One electron on the bare nuclei of C₂HF₃O (SMILES O=CC(F)(F)F)

The 7 nuclei of C₂HF₃O are fixed by this idealized Z-matrix, in bohr and degrees:
O1
C2 O1 2.3
C3 C2 2.85 O1 126
F4 C3 2.55 C2 111 O1 120
F5 C3 2.55 C2 114 O1 0
F6 C3 2.55 C2 111 O1 −120
H7 C2 2.1 O1 120 C3 180
One nonrelativistic electron in ℝ³ has H = −½Δ − Σ Zᵢ/rᵢ in atomic units. We enclose the deepest levels of this ion, C₂HF₃O⁴⁷⁺.

Bounds are rounded outwards (lower ones down, upper ones up). Percentages come from the printed numbers.

Near a nucleus Z, the other 6 attract by Φ + U₁ + U₂ + …, where the multipole Uₗ has the angular mean square (Mₗrˡ)²/(2l+1), so M₁ is the field. Its 1s level should be near e = −Z²/2 − Φ. Distances are shown rounded, but all sums use them unrounded.
O1: Φ = 6/2.3 + 6/4.60 + 2×9/6.30 + 9/5.26 + 1/3.81 ≈ 8.743, so e ≈ −40.743. The fields, 1.1 from C2, 0.33 from F5, 0.28 from C3, 0.23 from F4 and 2 more, combine to M₁ = 2.08; M₂ = 0.598 and M₃ = 0.221.
C2: Φ = 8/2.3 + 6/2.85 + 2×9/4.45 + 9/4.53 + 1/2.1 ≈ 12.087, so e ≈ −30.087. The fields, 1.5 from O1, 0.74 from C3, 0.45 from F4, 0.45 from F6 and 2 more, combine to M₁ = 1.34; M₂ = 0.777 and M₃ = 0.373.
C3: Φ = 8/4.60 + 6/2.85 + 3×9/2.55 + 1/4.17 ≈ 14.674, so e ≈ −32.674. The fields, 1.4 from F4, 1.4 from F5, 1.4 from F6, 0.74 from C2 and 2 more, combine to M₁ = 0.430; M₂ = 0.140 and M₃ = 0.552.
F4 and F6: Φ = 8/6.30 + 6/4.45 + 6/2.55 + 9/4.08 + 9/4.12 + 1/5.11 ≈ 9.553, so e ≈ −50.053. The fields at F4, 0.92 from C3, 0.54 from F5, 0.53 from F6, 0.30 from C2 and 2 more, combine to M₁ = 2.21; M₂ = 0.530 and M₃ = 0.150.
F5: Φ = 8/5.26 + 6/4.53 + 6/2.55 + 2×9/4.08 + 1/6.37 ≈ 9.766, so e ≈ −50.266. The fields, 0.92 from C3, 0.54 from F4, 0.54 from F6, 0.29 from C2 and 2 more, combine to M₁ = 2.19; M₂ = 0.512 and M₃ = 0.147.

Cutting space into disjoint balls and their exterior, with Neumann conditions, lowers every level. For a nucleus alone in a ball of radius d, the slopes of hydrogen's regular s and p solutions at Zd give floors, in units of Z²: F (d = 1.1) has its first two levels above −0.501×81 and −0.142×81; O (d = 1) has its first two levels above −0.501×64 and −0.159×64; C (d = 0.8) has its first two levels above −0.509×36 and −0.193×36; H (d = 0.6) has no level under −2.557. In C3's ball the others attract by at most Σ Z/(distance − 0.8) ≈ 8/3.80 + 6/2.05 + 3×9/1.75 + 1/3.37, which rounds up to 20.8. The exterior's potential is harmonic, so it is lowest on some ball's surface. For each ball, here are that attraction, the floors under its first two levels, and the floor under the potential on its surface.
ball | others | first | second | surface
O1 | 12.2 | −44.3 | −22.4 | −20.2
C2 | 16.4 | −34.8 | −23.4 | −23.9
C3 | 20.8 | −39.2 | −27.8 | −28.3
F4, F6 | 13.8 | −54.4 | −25.4 | −22.0
F5 | 14.1 | −54.7 | −25.7 | −22.3
H7 | 13.8 | −16.4 | – | −15.5
So at most 6 levels lie under ρ = −28.3, set by C3's surface, and the ground energy is at least −54.7, against −1152 for the united atom.

With that count, Temple's lower bound lies about σ²/(−28.3 − e) under the energy of a trial function with variance σ². A plain 1s has σ² ≈ M₁²/Z² + 9M₂²/2Z⁴ + 45M₃²/Z⁶. The factor 1 + Σ Uₗ(1/(lZ²) + r/((l+1)Z)), over l ≤ L, cancels those multipoles and gains about 9M₁²/4Z⁴ + 15M₂²/2Z⁶ + 525M₃²/8Z⁸.
O1: σ² ≈ 2.08²/64 + 0.598²/910 + 0.221²/5825 ≈ 0.068, and with every remainder bounded it is at most 0.068, costing 0.068/12.4 = 0.0055. Polarizing gains 0.0024 + 1.0×10⁻⁵ + 1.9×10⁻⁷, and leaves σ² ≤ 0.00061, 5.8×10⁻⁵, 4.6×10⁻⁵ for L = 1, 2, 3.
C2: σ² ≈ 1.34²/36 + 0.777²/288 + 0.373²/1037 ≈ 0.052, and with every remainder bounded it is at most 0.054, costing 0.054/1.79 = 0.030. Polarizing gains 0.0031 + 9.7×10⁻⁵ + 5.4×10⁻⁶, and leaves σ² ≤ 0.0025, 0.00032, 0.00013 for L = 1, 2, 3.
C3: σ² ≈ 0.430²/36 + 0.140²/288 + 0.552²/1037 ≈ 0.0055, and with every remainder bounded it is at most 0.0058, costing 0.0058/4.37 = 0.0013. Polarizing gains 0.00032 + 3.2×10⁻⁶ + 1.2×10⁻⁵, and leaves σ² ≤ 0.00043, 0.00037, 3.1×10⁻⁵ for L = 1, 2, 3.
F4 and F6: σ² ≈ 2.21²/81 + 0.530²/1458 + 0.150²/11810 ≈ 0.060, and with every remainder bounded it is at most 0.061, costing 0.061/21.8 = 0.0028. Polarizing gains 0.0017 + 4.0×10⁻⁶ + 3.4×10⁻⁸, and leaves σ² ≤ 0.00030, 2.4×10⁻⁵, 2.1×10⁻⁵ for L = 1, 2, 3.
F5: σ² ≈ 2.19²/81 + 0.512²/1458 + 0.147²/11810 ≈ 0.059, and with every remainder bounded it is at most 0.060, costing 0.060/22.0 = 0.0027. Polarizing gains 0.0016 + 3.7×10⁻⁶ + 3.3×10⁻⁸, and leaves σ² ≤ 0.00028, 2.4×10⁻⁵, 2.1×10⁻⁵ for L = 1, 2, 3.

Lehmann's method treats the 6 functions together: if (H−λ)(H−ρ) is negative on the span of m of them, m levels lie between λ and ρ. Terms between sites are bounded by Cauchy–Schwarz. This and Ritz's upper bounds take 0.6 s of interval arithmetic. The table has each level's enclosure without polarization, its widths before rounding as L grows, and the best enclosure.
level | near | L=0 | widths at L=1, 2, 3 | best | width/Φ
1 | F5 | [−50.2683, −50.2655] | 1×10⁻⁵, 9×10⁻⁷, 8×10⁻⁷ | [−50.2671810, −50.2671801] | 9×10⁻⁶%
2 | F4/F6 | [−50.0559, −50.0530] | 1×10⁻⁵, 1×10⁻⁶, 8×10⁻⁷ | [−50.0547604, −50.0547594] | 1×10⁻⁵%
3 | F4/F6 | [−50.0559, −50.0530] | 1×10⁻⁵, 1×10⁻⁶, 8×10⁻⁷ | [−50.0547604, −50.0547594] | 1×10⁻⁵%
4 | O1 | [−40.7489, −40.7433] | 5×10⁻⁵, 4×10⁻⁶, 3×10⁻⁶ | [−40.745776, −40.745772] | 5×10⁻⁵%
5 | C3 | [−32.6754, −32.6740] | 0.0001, 8×10⁻⁵, 7×10⁻⁶ | [−32.674410, −32.674402] | 5×10⁻⁵%
6 | C2 | [−30.118, −30.087] | 0.001, 0.0002, 7×10⁻⁵ | [−30.09075, −30.09067] | 0.0007%

F4 and F6, 4.12 apart, have an element of H − e of at most 2×10⁻⁹ between their functions. Levels 2 and 3 aren't resolved, and differ by at most 1.0×10⁻⁶. The F levels spread over at least 0.212, from F5 up to F4/F6. The C levels spread over at least 2.58, from C3 up to C2. To more digits C2's e is in [−30.0874375, −30.0874374], so level 6 lies between 0.00323 and 0.00332 below it. The balls' −54.7 was 8.8% too low.